Is Seidl's plan optimal for five electrons with a softened Coulomb repulsion?

On a continuous line, the unit cells from x = 0 to 8 have constant densities ρ = A 0.95, B 0.95, C 0.8, D 0.65, E 0.55, F 0.45, G 0.35, H 0.3. Pairs at distance d repel with w = 1/√(d² + 2.25). V is the least mean repulsion of any plan, a joint distribution of the 5 positions with density ρ.

Bounds on V are rounded outwards (lower ones down, upper ones up), and percentages come from the printed numbers. Numbers after “at least” are rounded down, and those after “within” up, as is the constant κ.

With ∫xρ = 15.65 and ∫x²ρ ≈ 72.17, the mean d² of a pair is at most (1/2)(72.17 − 244.92/5) ≈ 11.6, which would need a fixed centre of mass. As w is falling and convex in d², V ≥ 2.687.

The running totals of ρ are 0.95, 1.9, 2.7, 3.35, 3.9, 4.35, 4.7, 5. Seidl's plan puts particles where they reach t, t + 1, t + 2, t + 3 and t + 4, for t uniform in (0, 1), moving linearly through
t | positions | repulsion, at the unrounded positions
0 | 0, 1.05, 2.13, 3.46, 5.22 | 3.720
0.35 | 0.37, 1.42, 2.56, 4, 6 | 3.569
0.7 | 0.74, 1.79, 3, 4.64, 7 | 3.364
0.9 | 0.95, 2, 3.31, 5, 7.67 | 3.237
0.95 | 1, 2.06, 3.38, 5.11, 7.83 | 3.205
1 | 1.05, 2.13, 3.46, 5.22, 8 | 3.173
Integrating over t gives V ≤ 3.46816. The plan would be optimal if w were convex in d, but w is concave below d ≈ 1.06. The tangent at d = 1.91 stays under w down to 0, and using it on that stretch makes w convex and gives V ≥ 3.42895. The two differ because neighbours come within 1.06.

A plan on cell centres becomes a continuous one, with the same distances, when all particles slide together across their cells. This one gives V ≤ 3.521:
probability | cells | d | repulsion, rounded
0.35 | ABCDF | 1, 2, 3, 5, 1, 2, 4, 1, 3, 2 | 3.8860
0.3 | ABCEG | 1, 2, 4, 6, 1, 3, 5, 2, 4, 2 | 3.4290
0.2 | ABDEH | 1, 3, 4, 7, 2, 3, 6, 1, 4, 3 | 3.1734
0.05 | ACCEG | 2, 2, 4, 6, 0, 2, 4, 2, 4, 2 | 3.5306
0.05 | ACDFH | 2, 3, 5, 7, 1, 3, 5, 2, 4, 2 | 3.1079
0.05 | BBDFH | 0, 2, 4, 6, 2, 4, 6, 2, 4, 2 | 3.2923

For a lower bound, take any plan and round each coordinate up or down at random, independently and without bias, to a mesh of spacing h. That adds a variance of h²/6 on average, so if w″ ≤ κ the repulsion rises by at most κh²/6 for each pair, or 5κh²/3 in all. Here w″ peaks at d² = 3.375, and κ = 0.06 suffices. Whatever the plan, each cell's weight goes equally to its ends, giving node occupations m. So for any potential u on the nodes, the rounded plan costs at least the mesh bound, Σmu + min(repulsion − Σu), minimized over all their configurations. For h = 1, with an optimal u rounded:
x = 0, 1, 2, 3, 4, 5, 6, 7, 8: m = 0.475, 0.95, 0.875, 0.725, 0.6, 0.5, 0.4, 0.325, 0.15; u = 0.627, 0.943, 1.074, 1.058, 0.91, 0.729, 0.417, 0.191, 0
Rounded down, Σmu is 4.0398 and the minimum is −0.5721, with particles at 1, 1, 3, 4 and 6.

Finer meshes, with upper bounds from sliding plans across cells of side h (the best of which stands for V in gap/V), give
h | nodes | mesh bound | 5κh²/3, rounded up | V ≥ | V ≤ | gap/V | time
1 | 9 | 3.467 | 0.100 | 3.367 | 3.521 | 4.4% | 0.01 s
1/2 | 17 | 3.469 | 0.025 | 3.444 | 3.483 | 1.1% | 0.03 s
1/4 | 33 | 3.4673 | 0.0063 | 3.4610 | 3.4715 | 0.30% | 0.6 s
1/8 | 65 | 3.46757 | 0.00157 | 3.46600 | 3.46824 | 0.065% | 10 s

The best of these bounds are 3.46600 ≤ V ≤ 3.46816, so Seidl's plan is within 0.063%, but not proved optimal. Changing the range in w = 1/√(d² + s), and taking the better of the mesh h = 1/8 and the bounds from Seidl's plan:
s | V ≥ | V ≤ | Seidl's plan | which is
0.25 | 4.4214 | 4.4215 | 4.4215 | optimal, as the tangent at d = 0.64 leaves w unchanged at all its distances
1 | 3.9407 | 3.9454 | 3.9454 | within 0.12%, but not proved optimal
6.25 | 2.7171 | 2.7180 | 2.7250 | too high by at least 0.25%
20.25 | 1.84920 | 1.84946 | 1.85676 | too high by at least 0.39%